Ranking 4 shapes of H₈⁷⁺

Shape I: Sites 1–8 are fixed in the xy plane at (0,1), (1,1), (2,0), (2,1), (3,0), (3,1), (4,1) and (5,1), in units of 0.7.
Shape II: Sites 1–8 are fixed in the xy plane at (0,0), (0,1), (1,1), (2,0), (2,1), (3,1), (4,0) and (4,1), in units of 0.7.
Shape III: Sites 1–8 are fixed in the xy plane at (0,0), (0,1), (1,0), (2,0), (2,1), (3,1), (4,0) and (4,1), in units of 0.7.
Shape IV: Sites 1–8 are fixed in the xy plane at (0,0), (0,1), (0,2), (1,0), (1,1), (1,2), (2,1) and (3,1), in units of 0.7.
Each site holds a proton. An electron in ℝ³ has H = −½Δ − Σ Zᵢ/rᵢ in atomic units, Zᵢ being the 8 charges and rᵢ its distances to them. How do I, II, III and IV rank by the ground energy E, and by E + U with the nuclear repulsion U?

Bounds are rounded outwards (lower ones down, upper ones up). Differences and the percentage come from the printed bounds.

First, each one's point group, its repulsion, and the upper bound from an atomic orbital exp(−Zᵢrᵢ) on the best site:
I (C₂v): U = 8/0.7 + 4/√0.98 + 4/1.4 + 4/√2.45 + 3/2.1 + 2/√4.9 + 2/2.8 + 1/3.5 is in [24.2139, 24.2140]. Site 4 feels the potential 3/0.7 + 1/0.990 + 2/1.4 + 1/2.1 ≈ 7.20, and gives E ≤ −5.39.
II (C₂v): U = 7/0.7 + 4/√0.98 + 5/1.4 + 4/√2.45 + 2/2.1 + 2/√4.9 + 2/2.8 + 2/√8.33 is in [23.4306, 23.4307]. Site 5 feels the potential 3/0.7 + 2/1.4 + 2/1.57 ≈ 6.99, and gives E ≤ −5.34.
III (C₂h): U = 7/0.7 + 4/√0.98 + 4/1.4 + 5/√2.45 + 2/2.1 + 2/√4.9 + 2/2.8 + 2/√8.33 is in [23.3552, 23.3553]. Site 4 feels the potential 2/0.7 + 1/0.990 + 2/1.4 + 2/1.57 ≈ 6.57, and gives E ≤ −5.24.
IV (C₂v): U = 9/0.7 + 6/√0.98 + 4/1.4 + 6/√2.45 + 1/2.1 + 2/√4.9 is in [26.9881, 26.9882]. Site 5 feels the potential 4/0.7 + 2/0.990 + 1/1.4 ≈ 8.45, and gives E ≤ −5.89.

By Lieb's monotonicity theorem, E can't fall if none of the 28 distances shrinks. No matching of equal nuclei does that for any two of I, II, III and IV.

Write E = −k²/2. Relative to −½Δ + k²/2, each k/rᵢ has the eigenvalue 1/n on the nth shell of Sturmians (hydrogen orbitals with exponent k) about its site. Raising these to 1/(N+1) past shell N can only strengthen the attraction, and dropping them only weaken it, so finite matrices enclose E (Birman–Schwinger). The table has these enclosures, and how many of the 6 pairs they order.
N | I | II | III | IV | by E | by E+U | time
2 | [−8.12, −5.13] | [−7.79, −4.74] | [−7.75, −4.70] | [−8.48, −5.84] | 0 | 0 | 40 ms
4 | [−7.30, −6.72] | [−6.92, −6.41] | [−6.87, −6.37] | [−7.95, −7.66] | 3 | 3 | 60 ms
6 | [−7.218, −7.128] | [−6.847, −6.773] | [−6.798, −6.725] | [−7.910, −7.869] | 5 | 5 | 0.2 s
8 | [−7.207, −7.182] | [−6.837, −6.814] | [−6.788, −6.765] | [−7.904, −7.890] | 6 | 6 | 0.4 s
11 | [−7.2023, −7.1946] | [−6.8325, −6.8247] | [−6.7837, −6.7760] | [−7.9009, −7.8955] | 6 | 6 | 2.4 s

With the best bounds above, the differences in E are I − IV in [0.693, 0.707], II − I in [0.362, 0.378] and III − II in [0.041, 0.057]. So IV < I < II < III. The widest enclosure is 0.70% of the least difference between IV and III, 1.1118. The differences in E + U are II − III in [0.018, 0.035], I − II in [0.405, 0.422] and IV − I in [2.067, 2.082]. So III < II < I < IV.